Free energy of the hard-core lattice gas on the Cairo pentagonal lattice

The infinite Cairo pentagonal lattice has sites A to F in each cell (x,y). The bonds are A–B, A–C, A–E(0,−1), B–C(1,0), B–D, B–F(0,−1), C–E, D–E, D–F, E–F(−1,0) and their translates, where a bare letter means cell 0. Each site holds n = 0 or 1 particles. The Boltzmann weight has a factor (1 − nᵢnⱼ) for each bond and 5^nᵢ for each site. Z sums these weights on a box of N sites with free boundaries. Bound p = lim (ln Z)/N, which is −βf per site.

Bounds are rounded outwards (lower ones down, upper ones up). Gaps and percentages come from the printed numbers.

Give the states 0, 1 independent probabilities (1, 0) on A, B, D and E; (1/6, 5/6) on C and F, which breaks no exclusion. By Gibbs–Bogoliubov, p is at least any state's entropy plus its mean log weight, here 0.1502 + (5/18) ln 5, so p ≥ 0.5972.

Order the sites by y, then x, then letter, and write the weight as a product of one factor W per site, which depends on that site and on a few earlier ones, its shield. Summing over the last site turns its W into a number R(shield), and so on backwards, so each site multiplies Z by between min R and max R. Moving a positive factor from some sites in one W to their translates in another leaves p unchanged, and can make R more even. Each site is numbered 0, and its shield 1, 2, … is the first k of its list, but always includes those before the semicolon, with which it interacts.
A: E(0,−1); F(0,−1), B(−1,0), F(−1,0), E(1,−1), F(1,−1), E(2,−1), E(−1,0), F(2,−1), F(−2,0)
B: A, F(0,−1); F(−1,0), E(1,−1), F(1,−1), B(−1,0), E(2,−1), F(2,−1), E(−1,0), E(3,−1)
C: A, B(−1,0); F(−1,0), B, E(−1,0), F(1,−1), E(1,−1), F(−2,0), E(2,−1), E(−2,0)
D: B; F(−1,0), C, F(1,−1), E(1,−1), E(−1,0), E(2,−1), F(2,−1), F(−2,0), E(−2,0)
E: D, C, F(−1,0); E(−1,0), B, F(1,−1), E(1,−1), F(−2,0), E(−2,0), E(2,−1)
F: D; E, B, F(1,−1), E(1,−1), F(−1,0), E(2,−1), E(−1,0), F(2,−1), F(−2,0)
States that break an exclusion within the shield cannot occur, and are left out.

With nothing moved, only the sites that interact with site 0 matter.
A: W = (1 − n₀n₁) · 5^n₀, so R(0) = 1 + 5 = 6, R(1) = 1.
B: W = (1 − n₀n₁)(1 − n₀n₂) · 5^n₀, so R(00) = 1 + 5 = 6, R(01) = R(10) = R(11) = 1.
C: W = (1 − n₀n₁)(1 − n₀n₂) · 5^n₀, so R(00) = 1 + 5 = 6, R(01) = R(10) = R(11) = 1.
D: W = (1 − n₀n₁) · 5^n₀, so R(0) = 1 + 5 = 6, R(1) = 1.
E: W = (1 − n₀n₁)(1 − n₀n₂)(1 − n₀n₃) · 5^n₀, so R(000) = 1 + 5 = 6, and otherwise R = 1.
F: W = (1 − n₀n₁) · 5^n₀, so R(0) = 1 + 5 = 6, R(1) = 1.
Hence 1 × 1 × 1 × 1 × 1 × 1 ≤ e^(6p) ≤ 6 × 6 × 6 × 6 × 6 × 6, and 0.000 ≤ p ≤ 1.792.

At k = 1, move factors from 1 of A to 0 of E; 1 of B to 0 of A; 2 of B to 0 of F; 1 of C to 0 of A; 2 of C to 0 of B; 1 of D to 0 of B; 2 of E to 0 of C and 1 of F to 0 of D.
A: W = (1 − n₀n₁) · 5^n₀ · 3^n₁ · (2/3)^n₀ · (3/5)^n₀, and R = 1 + 2 = 3 always.
B: W = (1 − n₀n₁)(1 − n₀n₂) · 5^n₀ · (3/2)^(n₁ + n₂) · (3/5)^n₀ · (4/9)^n₀, so R(00) = 1 + 4/3 = 7/3, R(01) = R(10) = 3/2, R(11) = 9/4.
C: W = (1 − n₀n₁)(1 − n₀n₂) · 5^n₀ · (5/3)^(n₁ + n₂) · (3/8)^n₀, so R(00) = 1 + 15/8 = 23/8, R(01) = R(10) = 5/3, R(11) = 25/9.
D: W = (1 − n₀n₁) · 5^n₀ · (9/4)^n₁ · (1/4)^n₀, and R = 1 + 5/4 = 9/4 always.
E: W = (1 − n₀n₁)(1 − n₀n₂)(1 − n₀n₃) · 5^n₀ · (1/3)^n₀ · (8/3)^n₂, so R(001) = R(100) = R(101) = 1, and otherwise R = 8/3.
F: W = (1 − n₀n₁) · 5^n₀ · (2/3)^n₀ · 4^n₁, so R(0) = 1 + 10/3 = 13/3, R(1) = 4.
Hence 3 × 3/2 × 5/3 × 9/4 × 1 × 4 ≤ e^(6p) ≤ 3 × 7/3 × 23/8 × 9/4 × 8/3 × 13/3, and 0.702 ≤ p ≤ 1.044.

Next, arbitrary moved factors are optimized for each side separately, the lower one by a local search. The upper bound is then the Markov entropy decomposition, which replaces the entropy per site by that of a site given its shield. Gaps are relative to Δ ≈ 0.884, the midpoint of the best bounds.
k | shield states | p ≥ | p ≤ | gap/Δ | time
1 | 22 | 0.808 | 1.027 | 25% | 0.1 s
2 | 27 | 0.824 | 0.976 | 17% | 0.2 s
3 | 45 | 0.854 | 0.918 | 7.2% | 0.2 s
4 | 82 | 0.875 | 0.902 | 3.1% | 0.2 s
6 | 288 | 0.8820 | 0.8862 | 0.48% | 0.4 s
8 | 864 | 0.8829 | 0.8849 | 0.23% | 3 s
10 | 2,592 | 0.88376 | 0.88415 | 0.044% | 32 s

The Bethe approximation, 0.8977, lies 1.5% of Δ above the best upper bound. At k = 6, the upper bound is 1.792 with nothing moved, 1.0266 with one-site factors, 0.9128 with pairs, 0.8868 with triples and 0.8862 with four-site factors, as with all factors.

The local distribution that attains the k = 10 upper bound has, uncertified, ⟨nᵢ⟩ = 0.326, against 0.278 in the product state. With the weight 5^(nᵢ) changed to w^(nᵢ), the bounds on p are these.
w | product state ≥ | k = 6 ≥ | k = 6 ≤
2 | 0.366 | 0.6041 | 0.6053
3 | 0.462 | 0.7221 | 0.7243
4 | 0.536 | 0.8108 | 0.8140
5 | 0.597 | 0.8820 | 0.8862
6 | 0.648 | 0.9416 | 0.9468
8 | 0.732 | 1.0379 | 1.0448
15 | 0.923 | 1.256 | 1.269